The quadrupole moment Θ_xx of pyracylene from energy bounds alone

Pyracylene, C₁₄H₈, has the SMILES C1=Cc2ccc3C=Cc4ccc1c2c34, whose order numbers its heavy atoms. It is held planar, with these (y, z) in Å and their images under y → −y and z → −z: C1 (0.68, 2.85), C3 (−1.18, 1.44), C4 (−2.37, 0.73), C13 (0, 0.68). Hydrogens lie on the outer bisectors, with C–H = 1.09 Å. Ĥ is the Coulomb Hamiltonian of 8 of its 14 valence π electrons (84 electrons in all are frozen) in 9 orbitals: π₄² π₅² π₆² π₇² of Hartree–Fock (RHF) in 6-31G, and the lowest 5 of the 7 virtual π combinations closest to the STO-3G space. Its rounded integrals define a finite-basis problem, not the continuum one. Energies are in mEh, with totals counted from E(RHF) = −534.571 Eh. The Fock levels are π₄ −367, π₅ −316 (21% each on C13 and C14), π₆ −312, π₇ −275, π₈ 90, π₉ 217 (19% each on C13 and C14), π₁₀ 234, π₁₁ 312 and π₁₂ 359. Percentages are uncertified weights of orbitals on atoms and, below, of vectors in excitations i → a of the RHF determinant (only the largest are listed).

ψ is the lowest of 1368 ¹Ag states (in D₂h), and A is the quadrupole moment Θ_xx, ½Σq(3x² − r²) over all charges q, about the centre of nuclear charge (in ea₀²). Operators are projected on these states. Enclose ⟨A⟩ in ψ from the concavity of the lowest energy of Ĥ + λA, using a sharp floor under the second level and these trial states, found anew at each λ in fixed orbitals: configuration interaction with at most a given number of unpaired electrons, the seniority. Bounds are rounded outwards. Widths are taken from the printed bounds; other table entries, intermediate steps and diagnostics use unrounded values.

As exceptions, the worked example's bounds on ⟨A⟩, its δ, each λ* and ratios quoted in the text come from the printed numbers. The Ritz bound U is rounded up, and Temple's L down.

Shell by shell, RHF gives −81.917 (nuclei and frozen electrons) + 2×12.113 (π₄) + 2×5.448 (π₅) + 2×6.756 (π₆) + 2×9.631 (π₇) ≈ −14.02. A's spectrum lies between A₋ = −39.1 and A₊ = 20.3. With ψ as a trial state, the lowest ¹Ag level of Ĥ + λ(A + 14) obeys E₀(λ) ≤ E₀(0) + λ(⟨A⟩ + 14). So ⟨A⟩ is enclosed by a Ritz bound U ≥ E₀(0) and Temple's L = E − σ²/(β − E) ≤ E₀(±λ), where E and σ are a trial state's mean energy and spread. β is the second level (at λ = 0, 67% π₇² → π₈²) rounded down, and is proved by an untimed Cholesky factorization after lifting the lowest state. λ is in mEh per ea₀².

Seniority 2 (336 functions) has U = −25.5. At λ = 20, L = −53.64 − 162.16²/(176 + 53.64) ≈ −168.2, so ⟨A⟩ ≥ −14 + (−168.2 + 25.5)/20 ≈ −22. At λ = −20, L = −54.87 − 171.13²/(141 + 54.87) ≈ −204.4, so ⟨A⟩ ≤ −14 + (−25.5 + 204.4)/20 ≈ −5.
λ | E | σ | β | L | ⟨A⟩
−100 | −1204.7 | 429 | −1285 | none | –
−50 | −183.8 | 202 | −222 | none | –
−20 | −54.9 | 171 | 141 | −204.4 | ≤ −5
−10 | −33.7 | 171 | 190 | −165.2 | ≤ 0
−5 | −27.9 | 171 | 205 | −154.1 | ≤ 12
0 | −25.5 | 171 | 213 | −147.8 | –
5 | −26.8 | 169 | 214 | −146.0 | ≥ −39
10 | −32.0 | 167 | 208 | −148.5 | ≥ −27
20 | −53.6 | 162 | 176 | −168.2 | ≥ −22
50 | −197.8 | 188 | −22 | −398.6 | ≥ −22
100 | −658.2 | 421 | −835 | none | –

Summed over excited states, the uncertified curvature −E₀″(0) is χ = 2×1.37²/310 (72% π₇ → π₉) + 2×3.71²/441 (43% π₅ → π₁₁) + 2×1.68²/453 (24% π₄ π₇ → π₈ π₁₀) + 2×2.27²/485 (34% π₅² → π₈²) + … ≈ 0.136. If the uncertainty δ = U − L(0) = 122.3 and χ stayed constant, ±λ would give a width of 2δ/λ + χλ, which is least, 12, at λ* = √(244.6/0.136) ≈ 42. At the two best λ, though, E − L is 110 and 150. Of the actual 17, rounding aside, about 60% comes from the errors of L, 23% from the error of U and the rest from curvature.

For each trial space, trying round λ in a range set by λ*, the excitation gap and A's spread, and with the width in units of 0.271, the distance from RHF's −14.021 to the uncertified true −13.750:
trial | dimension | ms each | δ | λ* | best λ tried | lower | upper | width
RHF | 1 | <0.1 | 220 | 57 | ±20 | −31 | 8 | 140
seniority 0 | 126 | 0.6 | 130 | 44 | ±20 | −26 | 0 | 96
seniority 2 | 336 | 3 | 120 | 42 | ±20 | −22 | −5 | 63
seniority 4 | 1056 | 100 | 3.6 | 7.3 | ±5 | −14.9 | −12.6 | 8.5
seniority 6 | 1326 | 190 | 0.93 | 3.7 | ±5 | −14.3 | −13.2 | 4.1

From seniority 2 to seniority 6, δ shrinks 130-fold and the width 15-fold. Every interval contains the RHF value, −14.02, so the direction of the correlation shift is not decided. ⟨A⟩ is negative, as seniority 2 is the first to prove. Of the uncertified shift, 0.271, changes of occupation (chiefly π₄ −0.039, π₅ −0.040, π₆ −0.049, π₇ −0.054 and π₈ +0.066) supply 0.181. The other 0.090 is off-diagonal, A_pq times the density matrix, with its largest terms from π₅–π₁₁ (2×2.93×0.0113 ≈ 0.066), π₇–π₉ (2×2.07×0.0134 ≈ 0.055) and π₄–π₁₁ (2×2.08×(−0.0119) ≈ −0.050).